Order of two Bloch levels at Γ in a face-centred cubic lattice with space group Fm3̄c

A particle in the infinite continuum has H = −∇² + V, with

V = −C₁ + 3 C₂ − C₃
C₁ = cos 2x + cos 2y + cos 2z
C₂ = cos 2x cos 2y cos 2z
C₃ = cos 5x cos 3y cos z − cos 5x cos y cos 3z + cyclic

Lengths are in units of a/2π and energies of (2πħ/a)²/2m, for a cube of side a. Reciprocal vectors G = (h, j, l) have integer entries that are all even or all odd, and |G|² = h² + j² + l².

At Bloch vector k = (0, 0, 0), sector A is odd under (x, y, z) → (−z, y + π, −x), (−x, y, z) and (y + π, x, z). Sector B is even under (−x, y, z), and odd under (y + π, x, z) and (−z, y + π, −x). Bound their lowest levels, E_A and E_B, and Δ = E_B − E_A. “+ cyclic” adds the two images, under x → y → z → x, of all the terms before it in its sum.

Bounds and percentage ranges are rounded outwards (lower limits down, upper ones up), and each term in a sum's upper bound is rounded up. Percentages and bounds on Δ come from the printed numbers.

Term by term V ≥ −(1×3 + 3×1 + 1×6) = −12, and subdividing the cell proves V ≥ v = −4.62.

Sector A has symmetrized waves of kinetic energy 3, 11, 19, …, of which five are needed.

function | kinetic energy t | mean square
f₁ = sin x sin y sin z | 3 | 1/8
f₂ = sin 3x sin y sin z + cyclic | 11 | 3/8
f₃ = sin 3x sin 3y sin z + cyclic | 19 | 3/8
f₄ = sin 3x sin 3y sin 3z | 27 | 1/8
f₅ = sin 6x sin 4y sin 2z − sin 6x sin 2y sin 4z + cyclic | 56 | 3/4

C₁f₁ = −(3/2) f₁ + (1/2) f₂
C₂f₁ = −(1/8) f₁ + (1/8) f₂ − (1/8) f₃ + (1/8) f₄
C₃f₁ = (1/8) f₅
Vf₁ = 1.125 f₁ − 0.125 f₂ − 0.375 f₃ + 0.375 f₄ − 0.125 f₅

So f₁ has energy θ = 3 + 1.125 = 4.125, and squared couplings (after normalization) w₂ = 0.125²×3 = 0.046875, w₃ = 0.375²×3 = 0.421875, w₄ = 0.375² = 0.140625 and w₅ = 0.125²×6 = 0.09375. W = V − v is nonnegative with mean 5.745 in f₁, so Cauchy–Schwarz gives W ≥ |Wf₁⟩⟨Wf₁|/⟨f₁, Wf₁⟩ (Aronszajn). This rank-one term lifts the lowest level of −∇² + v from −1.62 to at least E, for any E between that and the next level, 6.38, at which Σ w/(t + v − E) ≤ 5.745²/(E + 1.62) − 5.745. At E = 4.055 the left side is 0.046875/2.325 + 0.421875/10.325 + 0.140625/18.325 + 0.09375/47.325 ≤ 0.0202 + 0.0409 + 0.0077 + 0.0020 = 0.0708 and the right is at least 0.0708, so E_A ≥ 4.055. V averages 0.5 in f₃, so f₁ + u f₃ has energy (4.125 − 2.25 u + 58.5 u²)/(1 + 3 u²), and u = 0.024 gives E_A ≤ 4.098.

Sector B starts at t = 3, 11, 19, …, of which eight are needed.

function | t | mean square
g₁ = cos x cos y cos z | 3 | 1/8
g₂ = cos 3x cos y cos z + cyclic | 11 | 3/8
g₃ = cos 3x cos 3y cos z + cyclic | 19 | 3/8
g₄ = cos 4x cos 2y − cos 4x cos 2z + cyclic | 20 | 3/2
g₅ = cos 3x cos 3y cos 3z | 27 | 1/8
g₆ = cos 6x cos 2y − cos 6x cos 2z + cyclic | 40 | 3/2
g₇ = cos 6x cos 4y − cos 6x cos 4z + cyclic | 52 | 3/2
g₈ = cos 6x cos 4y cos 2z − cos 6x cos 2y cos 4z + cyclic | 56 | 3/4

C₁g₁ = (3/2) g₁ + (1/2) g₂
C₂g₁ = (1/8) g₁ + (1/8) g₂ + (1/8) g₃ + (1/8) g₅
C₃g₁ = (1/8) g₄ + (1/8) g₆ + (1/8) g₇ + (1/8) g₈
Vg₁ = −1.125 g₁ − 0.125 g₂ + 0.375 g₃ − 0.125 g₄ + 0.375 g₅ − 0.125 g₆ − 0.125 g₇ − 0.125 g₈

Here θ = 3 − 1.125 = 1.875, and w₂ = 0.125²×3 = 0.046875, w₃ = 0.375²×3 = 0.421875, w₄ = 0.125²×12 = 0.1875, w₅ = 0.375² = 0.140625, w₆ = 0.125²×12 = 0.1875, w₇ = 0.125²×12 = 0.1875 and w₈ = 0.125²×6 = 0.09375. Now W has mean 3.495, and E = 1.8 lies between −1.62 and 6.38. The sum is 0.046875/4.58 + 0.421875/12.58 + 0.1875/13.58 + 0.140625/20.58 + 0.1875/33.58 + 0.1875/45.58 + 0.09375/49.58 ≤ 0.0103 + 0.0336 + 0.0139 + 0.0069 + 0.0056 + 0.0042 + 0.0019 = 0.0764, against 3.495²/3.42 − 3.495 ≥ 0.0766, so E_B ≥ 1.8. V averages −0.5 in g₃, so g₁ + u g₃ has energy (1.875 + 2.25 u + 55.5 u²)/(1 + 3 u²), and u = −0.023 gives E_B ≤ 1.850.

So far −2.298 ≤ Δ ≤ −2.205, which already puts B lower. Now let P project on a sector's n functions of least kinetic energy, listed above or not. Ritz's upper bound ignores the rest. Schur's lower bound keeps the couplings to them, but lowers V to −4.62 among them. Aronszajn's lowers W = V + 4.62 ≥ 0 to WP(PWP)⁻¹PW, and also bounds the second level, which Temple's inequality needs.

sector | n | Ritz (upper) | Schur | Aronszajn | Temple | (upper − best lower)/splitting | time
A | 1 | 4.125 | 4.054 | 4.055 | 3.816 | 3.1% | 4 ms
A | 3 | 4.0894 | 4.0807 | 4.0807 | 4.0574 | 0.38% | 4 ms
A | 7 | 4.0843 | 4.0818 | 4.0818 | 4.0681 | 0.11% | 4 ms
A | 17 | 4.082069 | 4.082056 | 4.082056 | 4.081945 | 0.00057% | 5 ms
B | 1 | 1.875 | 1.799 | 1.800 | 1.595 | 3.3% | 4 ms
B | 3 | 1.846 | 1.811 | 1.812 | 1.749 | 1.5% | 5 ms
B | 7 | 1.829 | 1.816 | 1.816 | 1.771 | 0.57% | 5 ms
B | 16 | 1.817230 | 1.817194 | 1.817194 | 1.816931 | 0.0016% | 6 ms

Hence −2.264875 ≤ Δ ≤ −2.264826, and B is lower. Among all the levels at this k (uncertified), E_A is band 14 and E_B is band 2.

First-order perturbation theory gives Δ = −2.25. Second order gives 4.125 − 0.046875/8 − 0.421875/16 − 0.140625/24 − 0.09375/53 ≈ 4.08515 for A, which is provably too high, by about 0.14% of |Δ|. For B it gives 1.875 − 0.046875/8 − 0.421875/16 − 0.1875/17 − 0.140625/24 − 0.1875/37 − 0.1875/49 − 0.09375/53 ≈ 1.81522, which is provably too low, by 0.087% to 0.089% of |Δ|.

Against E_A ≈ 4.082057 (from a more precise calculation), at n = 7 the Ritz value, 4.084271, is 0.002214 too high and the Schur bound, 4.081843, is 0.000214 too low. The omitted part of the state has mean kinetic energy 56 and mean potential −0.1 (uncertified), where the bound assumes −4.62. Giving every omitted function the least of their kinetic energies, 51, makes the Schur bound 4.081552, which multiplies its error by 2.4. Using the floor −12 instead makes the Schur bound 4.081393, which multiplies its error by 3.1.